An organic radical with 13 nuclei, in a field

An electron spin 1/2 has H = 700 Sᶻ + Σ A S·I (model values, MHz) with 1 × ¹⁴N (I = 1, A = 40), 9 × ¹H (I = 1/2, A = 30) and 3 × ¹H (I = 1/2, A = 2). Bound the lowest energy E at M = Sᶻ + Σ Iᶻ = −11/2, 1/2 and 5/2.

Bounds are rounded outwards (lower ones down, upper ones up), and the pieces' minima and the coefficients in Hψ/ψ are rounded down. Gains and percentages come from the printed bounds.

A star of bonds has no sign problem, so by Perron–Frobenius each group's total spin K is maximal in the lowest state, K = (1, 9/2, 3/2). Give each a piece A S·K + βSᶻ − μm, with m = Sᶻ + Kᶻ. These sum to H − μM if Σβ = 700 + 2μ, and then E ≥ μM + the sum of their minima. Their lower Breit–Rabi levels are −A/4 − μm − ½√(A²(K+½)² + 2Aβm + β²), or AK/2 ± β/2 − μm in the stretched states m = ±(K+½). With μ = 0, β = (298, 385, 17) gives E ≥ −171.497 − 263.979 − 10.157 = −445.633 at every M.

Barta's bound is E ≥ min Hψ/ψ for any ψ > 0, with the off-diagonal elements made negative. View a group as 2K qubits with n up, and take ψ = Π zⁿ. To the diagonal energy, flip-flops add −Σ|A|z(2K − n)/2 with the electron up, and −Σ|A|n/(2z) with it down.

M = −11/2. The basis state Sᶻ = −1/2, Kᶻ = (1, −9/2, −3/2) gives E ≤ −(700 + 40×1 − 30×9/2 − 2×3/2)/2 = −301. With μ = −19.4 the minima are:
  A = 40, β = 226.2, at m = −1/2: −10 − 9.7 − ½√(60² − 9048 + 226.2²) ≥ −126.610
  A = 30, β = 451, at m = −4: −7.5 − 77.6 − ½√(150² − 108240 + 451²) ≥ −256.609
  A = 2, β = −16, at m = −2 (stretched): 1.5 + 8 − 38.8 ≥ −29.300
So E ≥ −126.610 − 256.609 − 29.300 + 106.7 = −305.819. With z = (7.58, 1.96, 0.0462), Hψ/ψ is at least:
  electron up, Σn = 1: −306.939 + 171.6n₁ + 44.4n₂ + 1.046n₃, least at (0, 0, 1): −305.893
  electron down, Σn = 2: −261 − 22.639n₁ − 22.654n₂ − 22.646n₃, least at (0, 2, 0): −306.308
So E ≥ −306.308 by Barta. Diagonalizing 9 states certifies [−304.3804, −304.3803], with ⟨Kᶻ⟩ ≈ (0.42, −3.93, −1.50).

M = 1/2. The basis state Sᶻ = −1/2, Kᶻ = (1, 3/2, −3/2) gives E ≤ −(700 + 40×1 + 30×3/2 − 2×3/2)/2 = −391. With μ = −13.3 the minima are:
  A = 40, β = 187.4, at m = 1/2: −10 + 6.65 − ½√(60² + 7496 + 187.4²) ≥ −110.839
  A = 30, β = 496, at m = 1: −7.5 + 13.3 − ½√(150² + 29760 + 496²) ≥ −267.274
  A = 2, β = −10, at m = −2 (stretched): 1.5 + 5 − 26.6 ≥ −20.100
So E ≥ −110.839 − 267.274 − 20.100 − 6.65 = −404.863. With z = (6, 6.6, 1), Hψ/ψ is at least:
  electron up, Σn = 7: −873 + 140n₁ + 114n₂ + 2n₃, least at (0, 4, 3): −411
  electron down, Σn = 8: −261 − 23.334n₁ − 17.273n₂ − 2n₃, least at (2, 6, 0): −411.306
So E ≥ −411.306 by Barta. Diagonalizing 24 states certifies [−399.9832, −399.9831], with ⟨Kᶻ⟩ ≈ (0.86, 1.63, −1.50).

M = 5/2. The basis state Sᶻ = −1/2, Kᶻ = (1, 7/2, −3/2) gives E ≤ −(700 + 40×1 + 30×7/2 − 2×3/2)/2 = −421. With μ = −12 the minima are:
  A = 40, β = 234.9, at m = 1/2: −10 + 6 − ½√(60² + 9396 + 234.9²) ≥ −134.551
  A = 30, β = 449.8, at m = 3: −7.5 + 36 − ½√(150² + 80964 + 449.8²) ≥ −247.989
  A = 2, β = −8.7, at m = −2 (stretched): 1.5 + 4.35 − 24 ≥ −18.150
So E ≥ −134.551 − 247.989 − 18.150 − 30 = −430.69. With z = (7.764, 10.69, 1), Hψ/ψ is at least:
  electron up, Σn = 9: −1495.71 + 175.28n₁ + 175.35n₂ + 2n₃, least at (2, 4, 3): −437.75
  electron down, Σn = 10: −261 − 22.576n₁ − 16.404n₂ − 2n₃, least at (2, 8, 0): −437.384
So E ≥ −437.75 by Barta. Diagonalizing 23 states certifies [−426.6206, −426.6205], with ⟨Kᶻ⟩ ≈ (0.95, 3.54, −1.50).

Each bound's distance from the upper end of E's enclosure, relative to that end's gain below the basis state. The last two bounds optimize a log ψ that is quadratic in the n's:
M | gain | pieces | Barta | quadratic, lower | quadratic, upper
−11/2 | 3.3803 | 43% | 57% | −304.3804 (<0.01%) | −304.3803 (<0.01%)
1/2 | 8.9831 | 54% | 126% | −400.15 (1.9%) | −399.9819 (0.013%)
5/2 | 5.6205 | 72% | 198% | −426.641 (0.36%) | −426.6204 (<0.01%)